Li₃Be¹²⁺ as an irregular planar cluster: a lower bound from the local energy of a combination of Slater functions

An electron moves around these fixed nuclei, with positions (x, y, z) in bohr:
  1: charge 4 at (−0.1, 0.4, 0)
  2: charge 3 at (−1.5, −0.1, 0)
  3: charge 3 at (0.3, −0.9, 0)
  4: charge 3 at (1.2, 0.2, 0)
E is the ground-state energy. In atomic units, without the constant repulsion between the nuclei, H = −∇²/2 + V, where V is the sum over the nuclei of −(charge)/(distance from the nucleus). Write Δ for ∇².
A variational calculation with many Gaussians gives E ≈ −14.58 (computed). The task is to prove a lower bound without a basis set.

Terms that are alike share a coefficient, and are written as sums:
  Σ is over all the nuclei
  Σ_D is over nucleus 4
  Σ_K is over the pair (1, 4), 1.3 apart
  Σ_L is over the pair (1, 3), 1.4 apart
  Σ_M is over the pair (3, 4), 1.4 apart
  Σ_N is over the pair (1, 2), 1.5 apart
  Σ_O is over the pair (2, 3), 2.0 apart
  Σ_U is over the triple (1, 2, 3)
Inside a sum, a, b and d are the electron's distances from the first, second and third nucleus. So |∇a| = 1 and Δa = 2/a, and c = ∇a·∇b is the cosine of the angle between the directions to the two nuclei. Also r² = x² + y² + z².

For a positive function P, which may have cusps but no kink across a surface, the local energy of φ = P is
  W = Hφ/φ = V − ΔP/(2P).
For any state ψ, integration by parts gives ⟨ψ|H − W|ψ⟩ = ∫|∇ψ − ψ∇φ/φ|²/2 ≥ 0, so E ≥ inf W (Barta's inequality). If P is a linear combination of fixed functions, W ≥ a given bound is one linear constraint on the coefficients for each point, so the best bound comes from linear programs, and needs no integrals. Only a few constraints are active. Adding a multiple of f to P changes W at the rate ((V − W)f − Δf/2)/P. The sum of these rates, weighted by the active constraints' Lagrange multipliers, is the rate at which the best bound starts to change, so it gives the coefficient's sign. The exception is an f that outgrows P far away, as a negative coefficient would then make P negative. Limits are for ε → 0⁺. Where W diverges, the constraint is that its leading coefficient is not negative, and the rates are those of that coefficient. The rates use the printed coefficients. Multipliers and optimized values are only computed. The multipliers add up to 1, apart from those where W diverges, and negligible ones are left out. “Proved” means that P > 0 and W ≥ the bound were verified for all configurations by interval arithmetic on boxes, with 1/r as a coordinate far away, and with each pole bounded through its coefficient. Proved bounds are rounded down, and the gaps and their percentages come from the bounds and E as printed.

Far away, W tends to −k²/2 if P falls off as exp(−kr), so the bound can only approach E if k ≤ √(−2E) ≈ 5.40. Start with equal orbitals on all the nuclei, P = Σ(exp(−4.6a)). At a nucleus, W has a pole with coefficient 4.6/P minus the charge. For one nucleus of each kind:
  nucleus 1: P ≈ 1.005, coefficient 0.577
  nucleus 2: P ≈ 1.001, coefficient 1.595
  nucleus 3: P ≈ 1.003, coefficient 1.586
  nucleus 4: P ≈ 1.004, coefficient 1.582
No pole is negative, and E ≥ −19.1 is proved, which leaves a gap of 4.5 to the computed E. W is lowest at (0.4, −0.1, 0), 0.71 from nucleus 1, which is constraint (1).

Each new term comes from a scan of simple ones, with exponents and constants sized from the variational calculation. Every candidate in turn is added, with all the coefficients roughly optimized, and is set aside if that fails or makes them very large. One of the rest is picked by how close its bound comes to the computed E, with a penalty for a long formula. The other candidates shown are sampled afterwards, favouring those that gain, but leaving out any that beat it or nearly tie. Pairs of the candidates shown are tried too, though some may be skipped. A pair is kept only if it looks clearly better than those tried that include the term picked and have no tiny coefficient. These tries are reported only when they are adopted.

Round 1. About 190 candidates are tried for a term βf, including these:
  f = Σ_K(exp(−4.6b)/(0.3 + a)), Δf = Σ_K((−9.2/(b(0.3 + a)) + 21.16/(0.3 + a) − 2/(a(0.3 + a)²) + 9.2c/(0.3 + a)² + 2/(0.3 + a)³) exp(−4.6b)).
  f = Σ_L(exp(−3a − 3b)), Δf = Σ_L((−6/a − 6/b + 18 + 18c) exp(−3a − 3b)).
  f = Σ_K(exp(−2.3a − 4.6b)), Δf = Σ_K((−4.6/a − 9.2/b + 5.29(5 + 4c)) exp(−2.3a − 4.6b)).
  f = Σ_N(exp(−0.92a − 3.68b)), Δf = Σ_N((−1.84/a − 7.36/b + 0.8464(17 + 8c)) exp(−0.92a − 3.68b)).
  f = Σ_M(ab exp(−2.3a − 2.3b)), Δf = Σ_M((2a/b + 2b/a − 4.6a(2 + c) − 4.6b(2 + c) + 2c + 10.58ab(1 + c)) exp(−2.3a − 2.3b)). It outgrows P far away, so β ≥ 0.
  f = Σ_D(exp(−4.6a)), Δf = Σ_D((21.16 − 9.2/a) exp(−4.6a)).
  f = Σ_L((a + b) exp(−2.3a − 2.3b)), Δf = Σ_L((2/a − 4.6(a + b)/a + 2/b − 4.6(a + b)/b − 9.2(1 + c) + 10.58(1 + c)(a + b)) exp(−2.3a − 2.3b)). It outgrows P far away, so β ≥ 0.
With all the coefficients optimized again:
  f | rate at (1) | best β | bound
  Σ_K(exp(−4.6b)/(0.3 + a)) | 0.40 | 0.72 | −19.0
  Σ_L(exp(−3a − 3b)) | 1.2 | 8.8 | −18.0
  Σ_K(exp(−2.3a − 4.6b)) | 0.20 | 3.8 | −18.9
  Σ_N(exp(−0.92a − 3.68b)) | −0.010 | no gain (meaning under about 1% of what is left to gain)
  Σ_M(ab exp(−2.3a − 2.3b)) | 1.5 | 11 | −17.2
  Σ_D(exp(−4.6a)) | −0.14 | −0.54 | −19.0
  Σ_L((a + b) exp(−2.3a − 2.3b)) | 4.5 | 3.5 | −16.2
Keep Σ_L((a + b) exp(−2.3a − 2.3b)), so that P = Σ(exp(−4.6a)) + β Σ_L((a + b) exp(−2.3a − 2.3b)).
With β = 3.4, E ≥ −16.24 is proved, which leaves a gap of 1.7.
At the optimum, the active constraints are:
  (1) (0.64, 0.39, 0), 0.59 from nucleus 4: multiplier 0.75
  (2) (−0.04, 0.29, 0), 0.13 from nucleus 1: multiplier 0.25

Round 2. About 190 candidates are tried for a term γf, including these:
  f = y exp(−4.6√(0.3 + r²))/(0.3 + r²), Δf = (−23y/((0.3 + r²)√(0.3 + r²)) − 10y/(0.3 + r²)² + 21.16r²y/(0.3 + r²)² + 23r²y/((0.3 + r²)²√(0.3 + r²)) + 8r²y/(0.3 + r²)³) exp(−4.6√(0.3 + r²)).
  f = z² exp(−4.6√(0.3 + r²))/(0.3 + r²), Δf = (2/(0.3 + r²) − 32.2z²/((0.3 + r²)√(0.3 + r²)) − 14z²/(0.3 + r²)² + 21.16r²z²/(0.3 + r²)² + 23r²z²/((0.3 + r²)²√(0.3 + r²)) + 8r²z²/(0.3 + r²)³) exp(−4.6√(0.3 + r²)).
  f = Σ_U((a + b + d) exp(−1.6a − 1.6b − 1.6d)).
  f = Σ_K(a exp(−4.6b)), Δf = Σ_K((2/a − 9.2a/b + 21.16a − 9.2c) exp(−4.6b)).
  f = z² exp(−6√(0.3 + r²)), Δf = (2 + 36r²z²/(0.3 + r²) + 6r²z²/((0.3 + r²)√(0.3 + r²)) − 42z²/√(0.3 + r²)) exp(−6√(0.3 + r²)).
  f = Σ_O((b − a) exp(−4.6b)), Δf = Σ_O((−2/a + 2/b − 18.4 + 9.2a/b − 21.16a + 21.16b + 9.2c) exp(−4.6b)).
With all the coefficients optimized again:
  f | rates at (1), (2) | weighted sum | best γ | bound
  y exp(−4.6√(0.3 + r²))/(0.3 + r²) | 0.092, 0.0085 | 0.071 | no gain
  z² exp(−4.6√(0.3 + r²))/(0.3 + r²) | −0.10, −0.19 | −0.12 | −1.7 | −16.04
  Σ_U((a + b + d) exp(−1.6a − 1.6b − 1.6d)) | −0.0034, −0.44 | −0.11 | no gain
  Σ_K(a exp(−4.6b)) | −2.5, −0.060 | −1.9 | −0.029 | −16.17
  z² exp(−6√(0.3 + r²)) | −0.024, −0.031 | −0.026 | −9.5 | −16.00
  Σ_O((b − a) exp(−4.6b)) | 0.087, 0.055 | 0.079 | 0.31 | −16.20
Keep z² exp(−6√(0.3 + r²)), so that P = Σ(exp(−4.6a)) + β Σ_L((a + b) exp(−2.3a − 2.3b)) + γz² exp(−6√(0.3 + r²)).
With γ = −9 and β = 3.5, E ≥ −16.01 is proved, which leaves a gap of 1.4.

Round 3. So far k = 4.6. Try other values in P = Σ(exp(−ka)) + β Σ_L((a + b) exp(−0.5ka − 0.5kb)) + γz² exp(−6√(0.3 + r²)), optimizing the coefficients for each:
  k = 3.8: no bound
  k = 4.3: −16.02
  k = 4.6: −16.00
  k = 5: −16.65
  k = 5.4: −17.72
So k stays at 4.6.

So far, P = Σ(exp(−4.6a)) + 3.5 Σ_L((a + b) exp(−2.3a − 2.3b)) − 9z² exp(−6√(0.3 + r²))
gives E ≥ −16.01. The gap is 9.8% of the binding energy, −E.

The search went further. Those steps are left out, as each gained little or was not proved, but they did lead to a better bound. The best one proved is E ≥ −15.67, which leaves a gap of 1.1, and comes from
  P = Σ(exp(−4.6a)) + 5.6 Σ_L((a + b) exp(−2.3a − 2.3b)) − 8z² exp(−6√(0.3 + r²)) − 1.3 exp(−4.6√(0.3 + r²)) − 2.2 Σ_L(exp(−0.92a − 3.68b)).